Magnetization curves of an Ising model on the stuffed kagome lattice, with J₁, J₁′, J₂′ and J₃′

The infinite stuffed kagome lattice consists of the integer points (x, y), of type A where x and y are both even and B elsewhere, with metric R² = x² + xy + y². Each site has a spin σ = ±1, and H = Σ J σᵢσⱼ, counting each pair once, with couplings labelled by symmetry class.

class | R² | example | pairs per site
1 | 1 | (0,0) to (1,0), A–B | 3/2
1′ | 1 | (1,0) to (0,1), B–B | 3/2
2′ | 3 | (−1,0) to (0,1), B–B | 3/2
3′ | 4 | (0,0) to (2,0), A–A | 3/4

Bound the least energy per site E₀ at each magnetization M from 0 to 1, for (J₁, J₁′, J₂′, J₃′) = (8, 4, −7, 3), (4, 1, 2, 1), (8, 5, 1, 3) and (10, 10, 2, 1).

With spatial averages M = ⟨σ⟩ and C = ⟨σᵢσⱼ⟩, the energy per site is E = (3/2)J₁C₁ + (3/2)J₁′C₁′ + (3/2)J₂′C₂′ + (3/4)J₃′C₃′. An inequality that holds in every state of a small cluster can be averaged over all the cluster's symmetry images. That makes it a linear constraint on these moments in any configuration, periodic or not. Below, a, b, c, … are the values on a cluster's sites, in order, and brackets give the classes of their pairs. Coexisting domains of two structures attain the chord between their points (M, E). Kanamori's method proves a chord to be E₀ by writing E minus the chord as a sum of nonnegative terms. Overall M = (M_A + 3M_B)/4.

For (8, 4, −7, 3), E = 12C₁ + 6C₁′ − (21/2)C₂′ + (9/4)C₃′. A search of periodic cells suggests these structures, with moments (M_A, M_B, C₁, C₁′, C₂′, C₃′):
I: σ = +1 only where x − y ≡ 0 mod 3 (12-site √3×√3 cell); (−1/3, −1/3, −1/3, −1/3, 1, −1/3); M = −1/3, E = −69/4
II: σ = −1 only where x − y ≡ 0 mod 3 (12-site √3×√3 cell); (1/3, 1/3, −1/3, −1/3, 1, −1/3); M = 1/3, E = −69/4
III: σ = −1 on type A and σ = +1 on type B; (−1, 1, −1, 1, 1, 1); M = 1/2, E = −57/4
IV: σ = −1 only at (0,0), (2,0), with periods (2,2), (−2,4) (12-site √3×√3 cell); (−1/3, 1, −1/3, 1, 1, −1/3); M = 2/3, E = −37/4
V: σ = −1 only at (0,0), with periods (2,2), (−2,4) (12-site √3×√3 cell); (1/3, 1, 1/3, 1, 1, −1/3); M = 5/6, E = −5/4
VI: σ = +1 everywhere; (1, 1, 1, 1, 1, 1); M = 1, E = 39/4

On the equilateral triangle a (0,0), b (2,0), c (0,2) [types AAA; all pairs in class 3′], ⟨(a+b+c)²⟩ = 3 + 6C₃′ ≥ 1, as the sum is odd, so L₁ = 1 + 3C₃′ ≥ 0.
On the equilateral triangle a (0,0), b (1,0), c (0,1) [types ABB; ab, ac in class 1; bc in 1′], (a+b+c)² ≥ 1 gives L₂ = 1 + 2C₁ + C₁′ ≥ 0.
Chord I–II is exact, as E + 69/4 = (3/4)L₁ + 6L₂ + (21/2)(1 − C₂′) ≥ 0.
On (0,0), (1,0) [types AB; in class 1], L₃ = ⟨(1−a)(1−b)⟩ = 1 − M_A − M_B + C₁ ≥ 0.
On (1,0), (0,1) [types BB; in class 1′], L₄ = ⟨(1−a)(1−b)⟩ = 1 − 2M_B + C₁′ ≥ 0.
On (0,0), (1,0), (2,0) [types ABA; ab, bc in 1; ac in 3′], (a+b+c)² ≥ 1 gives L₅ = 1 + 2C₁ + C₃′ ≥ 0.
Chord II–III is exact, as E − (18M − 93/4) = (3/2)L₂ + (9/2)L₃ + (9/2)L₄ + (9/4)L₅ + (21/2)(1 − C₂′) ≥ 0.
Chord III–IV is exact, as E − (30M − 117/4) = (15/2)L₃ + 6L₄ + (9/4)L₅ + 3(1 − M_B) + (21/2)(1 − C₂′) ≥ 0.
Chord IV–V is exact, as E − (48M − 165/4) = (3/4)L₁ + 12L₃ + 6L₄ + 12(1 − M_B) + (21/2)(1 − C₂′) ≥ 0.
On (0,0), (2,0) [types AA; in class 3′], L₆ = ⟨(1−a)(1−b)⟩ = 1 − 2M_A + C₃′ ≥ 0.
Chord V–VI is exact, as E − (66M − 225/4) = 12L₃ + 6L₄ + (9/4)L₆ + (51/2)(1 − M_B) + (21/2)(1 − C₂′) ≥ 0.

So in a field, with energy E − hM, M = 1/3 for 0 < h < 18, M = 1/2 for 18 < h < 30, M = 2/3 for 30 < h < 48, M = 5/6 for 48 < h < 66 and M = 1 for h > 66. A linear program at fixed M also bounds E₀, starting from the range that the one-site moments leave each term alone (Fréchet's inequalities). The table gives its bound at the M of II, III, IV and V as larger clusters are admitted, and the worst gap there, relative to the 55/3 by which II beats a random arrangement with the same M, which has E = 13/12.

M | 1/3 | 1/2 | 2/3 | 5/6 | gap
each term alone (Fréchet) | −241/12 | −59/4 | −113/12 | −5/4 | 15%
plus L on ≤ 3 sites | −69/4 | −57/4 | −37/4 | −5/4 | 0

For (4, 1, 2, 1), E = 6C₁ + (3/2)C₁′ + 3C₂′ + (3/4)C₃′. The candidates are:
VII: σ = −1 only at (0,0), (1,1), (1,2), (1,3), with periods (2,0), (−2,4) (8-site cell); (0, 0, −1/3, −1/3, −1/3, −1/3); M = 0, E = −15/4
III: M = 1/2, E = −3/4
IV: M = 2/3, E = 9/4
V: M = 5/6, E = 25/4
VI: M = 1, E = 45/4

On the centred triangle a (1,−1), b (−1,0), c (0,0), d (0,1) [types BBAB; ac, bc, cd in 1; ab, ad, bd in 2′], ⟨(a+b+c+d−1)²⟩ = 5 − 2M_A − 6M_B + 6C₁ + 6C₂′ ≥ 1, so L₇ = 2 − M_A − 3M_B + 3C₁ + 3C₂′ ≥ 0.
On the rhombus a (0,0), b (1,0), c (−1,1), d (0,1) [types ABBB; ab, ac, ad in 1; bd, cd in 1′; bc in 2′], ⟨(a+b+c+d−1)²⟩ = 5 − 2M_A − 6M_B + 6C₁ + 4C₁′ + 2C₂′ ≥ 1, so L₈ = 2 − M_A − 3M_B + 3C₁ + 2C₁′ + C₂′ ≥ 0.
Chord VII–III is exact, as E − (6M − 15/4) = (3/4)L₅ + (3/4)L₇ + (3/4)L₈ ≥ 0.
On (−1,0), (0,1) [types BB; in class 2′], L₉ = ⟨(1−a)(1−b)⟩ = 1 − 2M_B + C₂′ ≥ 0.
Chord III–IV is exact, as E − (18M − 39/4) = (9/2)L₃ + (3/2)L₄ + (3/4)L₅ + 3L₉ ≥ 0.
Chord IV–V is exact, as E − (24M − 55/4) = (1/4)L₁ + 6L₃ + (3/2)L₄ + 3L₉ + 3(1 − M_B) ≥ 0.
Chord V–VI is exact, as E − (30M − 75/4) = 6L₃ + (3/2)L₄ + (3/4)L₆ + 3L₉ + (15/2)(1 − M_B) ≥ 0.
So M = 0 for 0 < h < 6, M = 1/2 for 6 < h < 18, M = 2/3 for 18 < h < 24, M = 5/6 for 24 < h < 30 and M = 1 for h > 30. At M = 0 the linear program's bound, with Fréchet's inequalities always kept, drops from −15/4 to −27/4 without L₇. No other single L matters there.

For (8, 5, 1, 3), E = 12C₁ + (15/2)C₁′ + (3/2)C₂′ + (9/4)C₃′. The candidates are:
VII: M = 0, E = −31/4
II: M = 1/3, E = −23/4
VIII: σ = −1 only where 2x + y ≡ 0 mod 4 (8-site cell); (0, 2/3, −1/3, 1/3, 1/3, −1/3); M = 1/2, E = −7/4
IV: M = 2/3, E = 17/4
V: M = 5/6, E = 49/4
VI: M = 1, E = 93/4

On (1,0), (0,1), (1,1) [types BBB; all pairs in class 1′], (a+b+c)² ≥ 1 gives L₁₀ = 1 + 3C₁′ ≥ 0.
Chord VII–II is exact, as E − (6M − 31/4) = (3/4)L₁ + (15/4)L₂ + (3/2)L₈ + (1/4)L₁₀ ≥ 0.
Chord II–VIII is exact, as E − (24M − 55/4) = (1/4)L₁ + (9/2)L₃ + (9/2)L₄ + (3/2)L₅ + (3/2)L₈ ≥ 0.
Chord VIII–IV is exact, as E − (36M − 79/4) = (1/4)L₁ + 9L₃ + (15/2)L₄ + (3/2)L₅ + (3/2)L₉ ≥ 0.
Chord IV–V is exact, as E − (48M − 111/4) = (3/4)L₁ + 12L₃ + (15/2)L₄ + (3/2)L₉ + 6(1 − M_B) ≥ 0.
Chord V–VI is exact, as E − (66M − 171/4) = 12L₃ + (15/2)L₄ + (9/4)L₆ + (3/2)L₉ + (39/2)(1 − M_B) ≥ 0.
So M = 0 for 0 < h < 6, M = 1/3 for 6 < h < 24, M = 1/2 for 24 < h < 36, M = 2/3 for 36 < h < 48, M = 5/6 for 48 < h < 66 and M = 1 for h > 66. At M = 1/3 the linear program's bound drops from −23/4 to −85/12 without L₈. No other single L matters there.

For (10, 10, 2, 1), E = 15C₁ + 15C₁′ + 3C₂′ + (3/4)C₃′. The candidates are:
VII: M = 0, E = −45/4
II: M = 1/3, E = −29/4
IX: σ = −1 only at (1,0), with periods (2,0), (0,2) (4-site cell); (1, 1/3, 1/3, −1/3, −1/3, 1); M = 1/2, E = −1/4
VI: M = 1, E = 135/4

Chord VII–II is exact, as E − (12M − 45/4) = (1/4)L₁ + 3L₂ + 3L₈ + 2L₁₀ ≥ 0.
Chord II–IX is exact, as E − (42M − 85/4) = 6L₃ + (33/4)L₄ + (3/4)L₆ + 3L₈ + (1/4)L₁₀ ≥ 0.
Chord IX–VI is exact, as E − (68M − 137/4) = 15L₃ + 15L₄ + (3/4)L₆ + 3L₉ + (1/2)(1 − M_A) ≥ 0.
So M = 0 for 0 < h < 12, M = 1/3 for 12 < h < 42, M = 1/2 for 42 < h < 68 and M = 1 for h > 68. At M = 0 the linear program's bound drops from −45/4 to −53/4 without L₂ and −61/4 without L₁₀. No other single L matters there.

The searches whose results were kept took 0.01 s, with candidate clusters and inequalities already listed.